Ground-state bootstrap of a Kerr oscillator with one- and four-photon driving

A bosonic mode a has, with no cut-off on the number of quanta,
  H = a†²a² − 6a†a − 0.25(a† + a) − 0.25(a†⁴ + a⁴).
Bound its lowest eigenvalue E₀ on both sides.

Bounds, including derived ones, are rounded outwards (lower ones down, upper ones up). Widths, growth factors and percentages come from the printed numbers, and keep two significant digits.

Means are taken in a ground state, averaged over complex conjugation, so they are real. The equation of motion is
  [a, H] = −a†³ + 2a†a² − 6a − 0.25
For y(m, n) = ⟨a†ᵐaⁿ⟩, stationarity is the recursion
  n y(m + 3, n − 1) + 2(m − n) y(m + 1, n + 1) − m y(m − 1, n + 3) + 1.5n(n − 1) y(m + 2, n − 2) + (m − n)(m + n − 7) y(m, n) − 1.5m(m − 1) y(m − 2, n + 2) + 0.25n y(m, n − 1) − 0.25m y(m − 1, n) + n(n − 2)(n − 1) y(m + 1, n − 3) − m(m − 2)(m − 1) y(m − 3, n + 1) + 0.25n(n − 3)(n − 2)(n − 1) y(m, n − 4) − 0.25m(m − 3)(m − 2)(m − 1) y(m − 4, n) = 0
Some of its first cases, as ⟨[O, H]⟩ = 0, are
  O = a: −⟨a³⟩ + 2⟨a†a²⟩ − 6⟨a⟩ − 0.25 = 0
  O = a²: 2⟨a†a³⟩ − 13⟨a²⟩ − 0.5⟨a⟩ = 0
  O = a†a²: ⟨a⁵⟩ − 2⟨a†a⁴⟩ + 2⟨a†²a³⟩ − 3⟨a³⟩ − 4⟨a†a²⟩ + 0.25⟨a²⟩ − 0.5⟨a†a⟩ = 0
  O = a³: 6⟨a†a⁴⟩ − 3⟨a†²a³⟩ − 12⟨a³⟩ − 9⟨a†a²⟩ − 0.75⟨a²⟩ − 6⟨a⟩ = 0
No operator lowers the ground energy, so ⟨O†[H, O]⟩ ≥ 0:
  O = a: ⟨a⁴⟩ − 2⟨a†²a²⟩ + 6⟨a†a⟩ + 0.25⟨a⟩ ≥ 0
  O = a†: −⟨a⁴⟩ + 2⟨a†²a²⟩ − 2⟨a†a⟩ − 0.25⟨a⟩ − 6 ≥ 0
  O = a†a: 4⟨a⁴⟩ + 0.25⟨a⟩ ≥ 0
  O = a²: 2⟨a†a⁵⟩ − 4⟨a†³a³⟩ + 3⟨a⁴⟩ + 10⟨a†²a²⟩ + 0.5⟨a†a²⟩ ≥ 0
  O = a†²: −2⟨a†a⁵⟩ + 4⟨a†³a³⟩ − 7⟨a⁴⟩ + 14⟨a†²a²⟩ − 0.5⟨a†a²⟩ − 16⟨a†a⟩ − ⟨a⟩ − 20 ≥ 0

For a short certificate, H equals −29 + v†Gv, where the positive pivots of G's Gaussian elimination show that it is a sum of squares:
  v = (a², a†a, a†², a, a†, 1), G = [0.337, 0.0206, −0.25, −0.0688, −0.0495, −0.05; 0.0206, 0.477, −0.0206, 0.0458, −0.0129, −3.63; −0.25, −0.0206, 0.186, 0.0495, 0.0359, 0.077; −0.0688, 0.0458, 0.0495, 0.0231, 0.0142, −0.382; −0.0495, −0.0129, 0.0359, 0.0142, 0.0159, 0.0731; −0.05, −3.63, 0.077, −0.382, 0.0731, 28.6121], pivots ≈ 0.34, 0.48, 4.8×10⁻⁴, 0.0018, 8.1×10⁻⁴, 0.71
So E₀ ≥ −29. With squares only, the optimum has ⟨(a†a − 7)(a†a − 8)⟩ = −0.16, which no whole number of quanta allows. Imposing (a†a − 5)(a†a − 6) ≥ 0, (a†a − 6)(a†a − 7) ≥ 0 and (a†a − 7)(a†a − 8) ≥ 0, chosen near the mean number of quanta that diagonalization gives, closes 0.47% of its distance from the best upper bound found below.

By themselves, squares O†O with O above degree 2 add nothing, since their leading terms can't cancel. They count in the rows that impose both ⟨O†O⟩ ≥ 0 and ⟨O†[H, O]⟩ ≥ 0, which do not use the products. The table has the least and greatest ⟨H⟩ that the constraints allow, for all O up to a degree, from exactly checked semidefinite duals. The width between them is relative to 0.959, the best upper bound's gain over the best coherent state, whose energy is about −19.230.

constraints | free moments | lower | upper | width | seconds
squares only | 8 | −27.979 | none | — | 0.009
squares and such products | 8 | −27.942 | none | — | 0.01
both, degree 2 | 9 | −27.979 | −4.476 | 25 | 0.03
both, degree 3 | 12 | −24.916 | −7.407 | 18 | 0.04
both, degree 4 | 15 | −20.529 | −9.390 | 12 | 0.08
both, degree 5 | 18 | −20.1919 | −17.730 | 2.6 | 0.1
both, degree 6 | 21 | −20.18914 | −18.456 | 1.8 | 0.3
both, degree 7 | 24 | −20.18898431 | −19.512 | 0.71 | 0.6
both, degree 8 | 27 | −20.188984191 | −20.188891 | 9.7×10⁻⁵ | 1
both, degree 9 | 30 | −20.188984191 | −20.188984190 | 1.0×10⁻⁹ | 2

A trial state with 70 oscillator states gives E₀ ≤ −20.188984190. With constraints left out at degree 8, and a looser tolerance that alone can cost up to 10⁻⁸, each bound's distance from the opposite end of the best interval, [−20.188984191, −20.188984190], grows by the factor in brackets:

restriction | lower | upper
O above degree 2 only annihilates | −25.529 (×5.3×10⁹) | −5.300 (×1.6×10⁵)
O above degree 2 has at most one creation operator | −25.036 (×4.8×10⁹) | −7.709 (×1.3×10⁵)
⟨O†[H, O]⟩ ≥ 0 only to degree 7, stationarity kept | −20.188984195 (×5.0) | −20.1879 (×12)
⟨O†O⟩ only to degree 7 | −20.188984230 (×40) | −19.820 (×4000)

With ⟨H⟩ at most the trial state's energy, the constraints bound other means, beside uncertified values.

mean of | certified at degree 8 | an optimum with squares only
a†a | [6.12332, 6.12333] | 7.53
a†²a² | [39.38825, 39.38826] | 49.25
a† + a | [4.72505, 4.72506] | 2.04
a†² + a² | [11.29716, 11.29717] | 0.18

The best coherent state, rounded to a = 2.5, gives E₀ ≤ −19.218. The ratio ⟨a†²a²⟩/⟨a†a⟩² is in [1.0504, 1.0505], so the quanta are bunched.